A trapped atom with Weyl spin–orbit coupling

A spin-½ particle in three continuum dimensions has H = ½p² + ½r² + ½σ·p + 0.1σ·L, with Pauli matrices σ and ħ = m = 1. Enclose E, the second level of total angular momentum J = 5/2.

Bounds, including intermediate ones, are rounded outwards (lower ones down, upper ones up). Relative gaps and percentages come from the printed numbers.

The oscillator states (n, ℓ) in this sector have ℓ = 2 or 3, and energy 2n + ℓ + 3/2. On them σ·L = 2 and −4. The term in σ·p joins (n, 2) to (n, 3), with the squared element 0.25(n + 7/2), and (n, 3) to (n + 1, 2), with 0.25(n + 1). The sector is a chain with energies aᵢ and bonds bᵢ from i to i + 1:
i | n, ℓ | aᵢ | bᵢ²
0 | 0, 2 | 3.7 | 0.875
1 | 0, 3 | 4.1 | 0.25
2 | 1, 2 | 5.7 | 1.125
3 | 1, 3 | 6.1 | 0.5
4 | 2, 2 | 7.7 | 1.375
5 | 2, 3 | 8.1 | 0.75
6 | 3, 2 | 9.7 | 1.625
7 | 3, 3 | 10.1 | 1
8 | 4, 2 | 11.7 | 1.875
9 | 4, 3 | 12.1 | 1.25

Cutting the chain gives upper bounds. For lower bounds, Cauchy–Schwarz trades each bond b of the tail for shifts −w and −b²/w of its two sites. If the tail then stays above ε, there are at most as many levels below ε as negative pivots dᵢ = aᵢ − ε − bᵢ²/dᵢ₊₁.

Keep 4 sites, with w alternating between 0.19 and 0.41 from b₃ on. Site 4 becomes 7.7 − 0.41 − 0.5/0.19 ≥ 4.658, and site 5 becomes 8.1 − 0.19 − 1.375/0.41 ≥ 4.556. Every two sites these rise by 0.68 and 1.4. At ε = 4.514:
  d₃ = 1.586 − 0.19 ≈ 1.396
  d₂ = 1.186 − 1.125/1.396 ≈ 0.38013
  d₁ = −0.414 − 0.25/0.38013 ≈ −1.0717
  d₀ = −0.814 + 0.875/1.0717 ≈ 0.0025
With one negative pivot, E ≥ 4.514. The plain cut at ε = 4.548 has
  d₃ = 1.552
  d₂ = 1.152 − 1.125/1.552 ≈ 0.42713
  d₁ = −0.448 − 0.25/0.42713 ≈ −1.0333
  d₀ = −0.848 + 0.875/1.0333 ≈ −0.0012
With two negative pivots, E ≤ 4.548.

Keep 8 sites, with w alternating between 0.15 and 0.26 from b₇ on. Site 8 becomes 11.7 − 0.26 − 1/0.15 ≥ 4.77333333, and site 9 becomes 12.1 − 0.15 − 1.875/0.26 ≥ 4.73846153. Every two sites these rise by 0.33 and 1.0. At ε = 4.51667492:
  d₇ = 5.58332508 − 0.15 ≈ 5.4333251
  d₆ = 5.18332508 − 1.625/5.4333251 ≈ 4.88424487
  d₅ = 3.58332508 − 0.75/4.88424487 ≈ 3.429770125
  d₄ = 3.18332508 − 1.375/3.429770125 ≈ 2.782423576
  d₃ = 1.58332508 − 0.5/2.782423576 ≈ 1.4036256251
  d₂ = 1.18332508 − 1.125/1.4036256251 ≈ 0.38182931084
  d₁ = −0.41667492 − 0.25/0.38182931084 ≈ −1.0714177407
  d₀ = −0.81667492 + 0.875/1.0714177407 ≈ 0.0000000022
With one negative pivot, E ≥ 4.51667492. The plain cut at ε = 4.51667529 has
  d₇ = 5.58332471
  d₆ = 5.18332471 − 1.625/5.58332471 ≈ 4.892279484
  d₅ = 3.58332471 − 0.75/4.892279484 ≈ 3.4300219393
  d₄ = 3.18332471 − 1.375/3.4300219393 ≈ 2.78245263853
  d₃ = 1.58332471 − 0.5/2.78245263853 ≈ 1.403627132016
  d₂ = 1.18332471 − 1.125/1.403627132016 ≈ 0.381829801317
  d₁ = −0.41667529 − 0.25/0.381829801317 ≈ −1.07141726964
  d₀ = −0.81667529 + 0.875/1.07141726964 ≈ −0.0000000088
With two negative pivots, E ≤ 4.51667529.

In exact arithmetic, with gaps relative to the oscillator energy 1:
sites | first w | lower | upper | relative gap | seconds
2 | 0.56 | 4.31 | 4.86 | 0.55 | 0.03
3 | 0.82 | 4.50 | 4.72 | 0.22 | 0.03
4 | 0.19 | 4.514 | 4.548 | 0.034 | 0.03
5 | 0.41 | 4.5165 | 4.5210 | 0.0045 | 0.04
6 | 0.16 | 4.51666 | 4.51689 | 2.3e-4 | 0.03
8 | 0.15 | 4.51667492 | 4.51667529 | 3.7e-7 | 0.04
10 | 0.14 | 4.51667493498 | 4.51667493523 | 2.5e-10 | 0.04

The eigenstate's weights on sites 0 to 7 are about 0.2584, 0.1970, 0.3378, 0.1928, 0.0124, 0.0015, 4.6e-5 and 2.5e-6 (uncertified). Second-order perturbation theory from site 1 gives 4.1 + 0.875/0.4 − 0.25/1.6 ≈ 6.131, which is above the best upper bound by 161% of 1.

The lowest level at four values of J:
J | without σ·p | lower | upper
1/2 | 1.5 | 1.14057 | 1.14058
3/2 | 2.6 | 2.01774 | 2.01775
5/2 | 3.7 | 2.90149 | 2.90150
7/2 | 4.8 | 3.78941 | 3.78942
Of these, J = 1/2 is the lowest.